Two equal rooms joined by two doors

The hard box 0 < x < 26, 0 < y < 10 has a thin hard wall at x = 13, open for 0 < y < 3 and 8 < y < 9. Bound the lowest levels of the continuum −∇².

Bounds, including those on the lowest level's shift, are rounded outwards (lower ones down, upper ones up). Gaps and the shift come from the printed numbers.

Without the wall, the first levels are 97π²/8450 = 0.1133 and 269π²/16900 = 0.157096. With the doors shut, the first is 269π²/16900 = 0.157096. At energy E, the mode sin qy with q = mπ/10 has κ = √(q² − E), and with unit value at the wall and zero at both ends, its slope drops there by D = 2κ coth 13κ.

Weinstein's method lowers the levels by relaxing ψ = 0 on the wall to the single condition ∫gψ dy = 0. Take g = 12 on (3, 3.25), 4 on (3.25, 7.75), 4 on (7.75, 8), 3 on (9, 9.25) and 1 on (9.25, 10), so that G = ∫g sin qy dy = [12 cos(3q) − 8 cos(13q/4) − 4 cos(8q) + 3 cos(9q) − 2 cos(37q/4) − cos(10q)]/q. At E = 0.155:

m | κ | D | G | G²/D ≤
1 | 0.2372845i | −8.3323 | 19.7386 | −46.75
2 | 0.4897 | 0.9794 | −2.654 | 7.20
3 | 0.8563 | 1.7126 | −4.1550 | 10.09
4 | 1.1934 | 2.387 | −2.402 | 2.42
5 | 1.5207 | 3.041 | −3.372 | 3.74
6 | 1.8434 | 3.687 | 1.487 | 0.60
7 | 2.1636 | 4.327 | 3.450 | 2.76
8 | 2.482 | 4.964 | 0.850 | 0.15
9 | 2.800 | 5.600 | 2.394 | 1.03
10 | 3.117 | 6.234 | −4.115 | 2.72

The later terms add at most 6.42, for a total of at most −9.62. A negative total means that the constraint removes the one level below E, so λ₁ ≥ 0.155. From above, let ψ solve −∇²ψ = Eψ in each room. Across the doors it is piecewise linear, with 0 at the ends and 3 at 1.5, 3 at 2.5 and 1 at 8.5. Its transform is F = [2 sin(3q/2) + 6 sin(5q/2) − 6 sin(3q) − 2 sin(8q) + 4 sin(17q/2) − 2 sin(9q)]/q². At E = 0.156:

m | κ | D | F | F²D ≤
1 | 0.239382i | −16.16 | 3.2309 | −168.6
2 | 0.48866 | 0.9773 | 4.441 | 19.3
3 | 0.8557 | 1.711 | 5.398 | 49.9
4 | 1.193 | 2.386 | 2.978 | 21.2
5 | 1.5203 | 3.041 | 1.621 | 8.0
6 | 1.843 | 3.686 | −0.666 | 1.7
7 | 2.1634 | 4.327 | −1.396 | 8.5
8 | 2.482 | 4.964 | −0.832 | 3.5
9 | 2.7997 | 5.599 | −0.675 | 2.6
10 | 3.1167 | 6.233 | 0.811 | 4.1

The later terms add at most 18.0, for a total of at most −31.8. This has the sign of ∫|∇ψ|² − Eψ², so λ₁ ≤ 0.156. With several functions of each kind the sums become matrices, whose negative eigenvalues count the levels. The first row below starts afresh, with a constant g on each piece of wall and a single hat function in each door, and later rows subdivide these, most finely near the wall's tips. Levels that the first row already fixes to within 0.05% are left out.

functions g, ψ | λ₁ | λ₃ | λ₅ | λ₁'s gap/shift | time
2, 2 | 0.1549 to 0.1561 | 0.3204 to 0.3279 | 0.416 to 0.450 | 79% | 0.2 s
9, 6 | 0.15550 to 0.15567 | 0.3250 to 0.3258 | 0.4473 to 0.4483 | 11% | 0.2 s
18, 14 | 0.155555 to 0.155595 | 0.3252 to 0.3255 | 0.4478 to 0.4481 | 2.6% | 0.2 s
37, 32 | 0.1555723 to 0.1555758 | 0.3253 to 0.3254 | 0.4479 to 0.4480 | 0.23% | 0.4 s

The shift of λ₁ from the shut room is 0.001520 to 0.001524, and the table divides by the first. This shift is also the splitting from the lowest odd state, since that ignores the doors.